Model of an ion on its first red and second blue sidebands with a Stark term: bounds on ⟨a†a⟩

A doublet (σz = ±1, σ₊ = σ₋† = |↑⟩⟨↓|) couples to an untruncated oscillator a. In units of a's quantum,
H = a†a + 0.1σz + 0.1σz a†a + 0.6(aσ₊ + a†σ₋) + 0.6(a†²σ₊ + a²σ₋).
Enclose ⟨a†a⟩ in the lowest of the states that H connects to |0,↓⟩ (no quanta).

Bounds are rounded outwards (lower ones down, upper ones up), and pivots are rounded down. Widths come from the printed numbers.

aσ₊ annihilates |0,↓⟩, and a†²σ₊ and a†σ₋ alternately generate |0,↓⟩, |2,↑⟩, |3,↓⟩, |5,↑⟩, |6,↓⟩, …. In this chain d(n) = ⟨n|H|n⟩ and β(n) = ⟨n−1|H|n⟩², counting sites from 0.
|3j,↓⟩: d(2j) = 3j − 0.1 − 0.1(3j) = 2.7j − 0.1, β(2j) = 0.36(3j).
|3j+2,↑⟩: d(2j+1) = (3j+2) + 0.1 + 0.1(3j+2) = 3.3j + 2.3, β(2j+1) = 0.36(3j+2)(3j+1).
Thus d = −0.1, 2.3, 2.6, 5.6, 5.3, 8.9, 8, 12.2, … and β = 0, 0.72, 1.08, 7.2, 2.16, 20.16, 3.24, 39.6, ….

The lowest state is a trial state for H + εa†a, whose lowest level therefore obeys E(ε) ≤ E(0) + ε⟨a†a⟩. So E(0) is needed from above, and E(±ε) from below. The state ψ = (200, −80, 49, −24, 10, −5, 2, −1) has Σψ² = 49507 and Σdψ² = −4000 + 14720 + 6242.6 + 3225.6 + 530 + 222.5 + 32 + 12.2 = 20984.9, and the links subtract 2(16000√0.72 + 3920√1.08 + 1176√7.2 + 240√2.16 + 50√20.16 + 10√3.24 + 2√39.6) ≥ 42827.1, so ⟨H⟩ ≤ (20984.9 − 42827.1)/49507 ≤ −0.4411. Its own value of a†a, (12800 + 7203 + 2880 + 600 + 200 + 36 + 11)/49507 ≈ 0.479, is no bound.

For ε = 0.05, d(2j) = 2.85j − 0.1 and d(2j+1) = 3.45j + 2.4. For any weight q > 0, a link can lower the energy by at most qψ(n)² + (β/q)ψ(n−1)², by a completed square. So H ≥ diag R, with R(n) = d(n) − q(n) − β(n+1)/q(n+1) and q(0) = 0. The weights q(2j) = 0.32(3j) and q(2j+1) = 0.9(3j+2) give
R(2j) = 2.85j − 0.1 − 0.32(3j) − 0.4(3j+1) = 0.69j − 0.5,
R(2j+1) = 3.45j + 2.4 − 0.9(3j+2) − 1.125 = 0.75j − 0.525.
Beyond site 7, R(n) ≥ R(8) = 2.26 ≥ x = −0.4197, so there the pivots of H − x, eliminated inwards by p(n) = d(n) − x − β(n+1)/p(n+1), are at least q(n). From q(8) = 3.84, rounding down:
p(7): 13.1697 − 4.32/3.84 → 12.0447
p(6): 8.8697 − 39.6/12.0447 → 5.5819
p(5): 9.7197 − 3.24/5.5819 → 9.1392
p(4): 6.0197 − 20.16/9.1392 → 3.8138
p(3): 6.2697 − 2.16/3.8138 → 5.7033
p(2): 3.1697 − 7.2/5.7033 → 1.9072
p(1): 2.8197 − 1.08/1.9072 → 2.2534
p(0): 0.3197 − 0.72/2.2534 → 0.0001
All are positive, so E(0.05) ≥ −0.4197.

For ε = −0.05, d(2j) = 2.55j − 0.1 and d(2j+1) = 3.15j + 2.2. The same q gives R(2j) = 0.39j − 0.5 and R(2j+1) = 0.45j − 0.725. Beyond site 7, R(n) ≥ R(8) = 1.06 ≥ x = −0.4689, and from q(8) = 3.84:
p(7): 12.1189 − 4.32/3.84 → 10.9939
p(6): 8.0189 − 39.6/10.9939 → 4.4169
p(5): 8.9689 − 3.24/4.4169 → 8.2353
p(4): 5.4689 − 20.16/8.2353 → 3.0209
p(3): 5.8189 − 2.16/3.0209 → 5.1038
p(2): 2.9189 − 7.2/5.1038 → 1.5081
p(1): 2.6689 − 1.08/1.5081 → 1.9527
p(0): 0.3689 − 0.72/1.9527 → 0.0001
So E(−0.05) ≥ −0.4689.

Hence ⟨a†a⟩ ≥ (−0.4197 + 0.4411)/0.05 = 0.428 and ⟨a†a⟩ ≤ (−0.4411 + 0.4689)/0.05 = 0.556. With more digits in the energies, and ⟨a†a⟩ ≈ 0.483 as the scale:
last site kept | ε | lower | upper | width/⟨a†a⟩
3 | ±0.1 | 0.29 | 0.82 | 1.1
3 | ±0.01 | −0.81 | 1.86 | 5.5
3 | ±0.001 | −12.7 | 13.8 | 55
7 | ±0.1 | 0.39 | 0.65 | 0.54
7 | ±0.01 | 0.470 | 0.498 | 0.058
7 | ±0.001 | 0.460 | 0.507 | 0.097
13 | ±0.1 | 0.39 | 0.65 | 0.54
13 | ±0.01 | 0.472 | 0.495 | 0.048
13 | ±0.001 | 0.4820 | 0.4844 | 0.0050

The curvature −E″(0) ≈ 2.2 adds about 2.2|ε| to the width at small ε, while errors in the energies are divided by |ε|. From the row with last site 13 and ε = ±0.001, 0.4820 ≤ ⟨a†a⟩ ≤ 0.4844.